Kerr modes with pair creation on a single bond

The a are boson annihilation operators, with no limit on the numbers n = a†a. Enclose the lowest eigenvalue E₀ of
  (a) H = −2a₁†a₁ + a₁†²a₁² + 2a₂†²a₂² − (8a₁ + 8a₂ + 6a₁a₂ + h.c.)
  (b) H = 4a₁†a₁ + 3a₁†²a₁² + a₂†²a₂² − (8a₁ + 6a₂ + a₁a₂ + h.c.)
  (c) H = −8a₁†a₁ − 8a₂†a₂ + 2a₁†²a₁² + 2a₂†²a₂² − (12a₁ + 12a₂ + 3a₁a₂ + h.c.)
  (d) H = −8a₁†a₁ − 8a₂†a₂ + a₁†²a₁² + a₂†²a₂² − (3a₁ + 3a₂ + 3a₁a₂ + h.c.)

(a) With |A|² = A†A, put each term that changes the n's into a square:
  (3/10)|4a₁ − 5a₂†|² = 15/2 + (24/5)a₁†a₁ + (15/2)a₂†a₂ − (6a₁a₂ + h.c.)
  (4/5)|−5 + 2a₁|² = 20 + (16/5)a₁†a₁ − (8a₁ + h.c.)
  4|−2 + a₂|² = 16 + 4a₂†a₂ − (8a₂ + h.c.)
Since a†²a² = n(n − 1), what is left is −87/2 and a function of each whole number n:
  n₁(n₁ − 1) − 10n₁ ≥ −30, at n₁ = 5
  2n₂(n₂ − 1) − (23/2)n₂ ≥ −45/2, at n₂ = 3
The squares are nonnegative, so adding all this gives E₀ ≥ −96.

For an upper bound, take coherent states with α = (2.2, 1.8), which replace each a and a† by its α. Then ⟨H⟩ = −2·4.84 + 23.4256 + 2·10.4976 − 16·2.2 − 16·1.8 − 12·3.96 = −76.7792.

Hence −96 ≤ E₀ ≤ −76.7792, a gap of 25% of the trial energy's depth below the vacuum (at 0). Numerically (uncertified) E₀ ≈ −81.7836, so the lower bound has 74% of the slack.

(b) Take
  (1/2)|2a₁ − a₂†|² = 1/2 + 2a₁†a₁ + (1/2)a₂†a₂ − (a₁a₂ + h.c.)
  8|−1 + a₁|² = 8 + 8a₁†a₁ − (8a₁ + h.c.)
  (2/5)|−5 + 3a₂|² = 10 + (18/5)a₂†a₂ − (6a₂ + h.c.)
What is left is −37/2 and
  3n₁(n₁ − 1) − 6n₁ ≥ −6, at n₁ = 1
  n₂(n₂ − 1) − (41/10)n₂ ≥ −63/10, at n₂ = 3
So E₀ ≥ −154/5 = −30.8.

For an upper bound, take coherent states with α = (1, 1.5). Then ⟨H⟩ = 4 + 3 + 5.0625 − 16 − 12·1.5 − 2·1.5 = −24.9375.

Hence −30.8 ≤ E₀ ≤ −24.9375, a gap of 24% of the trial energy's depth below the vacuum (at 0). Numerically E₀ ≈ −26.2318, so the lower bound has 78% of the slack.

(c) Take
  3|a₁ − a₂†|² = 3 + 3a₁†a₁ + 3a₂†a₂ − (3a₁a₂ + h.c.)
  6|−2 + a₁|² = 24 + 6a₁†a₁ − (12a₁ + h.c.)
  6|−2 + a₂|² = 24 + 6a₂†a₂ − (12a₂ + h.c.)
What is left is −51 and
  2n₁(n₁ − 1) − 17n₁ ≥ −45, at n₁ = 5
  2n₂(n₂ − 1) − 17n₂ ≥ −45, at n₂ = 5
So E₀ ≥ −141.

For an upper bound, take coherent states with α = (2, 2). Then ⟨H⟩ = −8·4 − 8·4 + 2·16 + 2·16 − 24·2 − 24·2 − 6·4 = −120.

Hence −141 ≤ E₀ ≤ −120, a gap of 18% of the trial energy's depth below the vacuum (at 0). Numerically E₀ ≈ −127.2071, so the lower bound has 66% of the slack.

(d) Take
  3|a₁ − a₂†|² = 3 + 3a₁†a₁ + 3a₂†a₂ − (3a₁a₂ + h.c.)
  |−3 + a₁|² = 9 + a₁†a₁ − (3a₁ + h.c.)
  |−3 + a₂|² = 9 + a₂†a₂ − (3a₂ + h.c.)
What is left is −21 and
  n₁(n₁ − 1) − 12n₁ ≥ −42, at n₁ = 6
  n₂(n₂ − 1) − 12n₂ ≥ −42, at n₂ = 6
So E₀ ≥ −105.

For an upper bound, take coherent states with α = (2.5, 2.5). Then ⟨H⟩ = −8·6.25 − 8·6.25 + 39.0625 + 39.0625 − 6·2.5 − 6·2.5 − 6·6.25 = −89.375.

Hence −105 ≤ E₀ ≤ −89.375, a gap of 17% of the trial energy's depth below the vacuum (at 0). Numerically E₀ ≈ −96.1524, so the lower bound has 57% of the slack.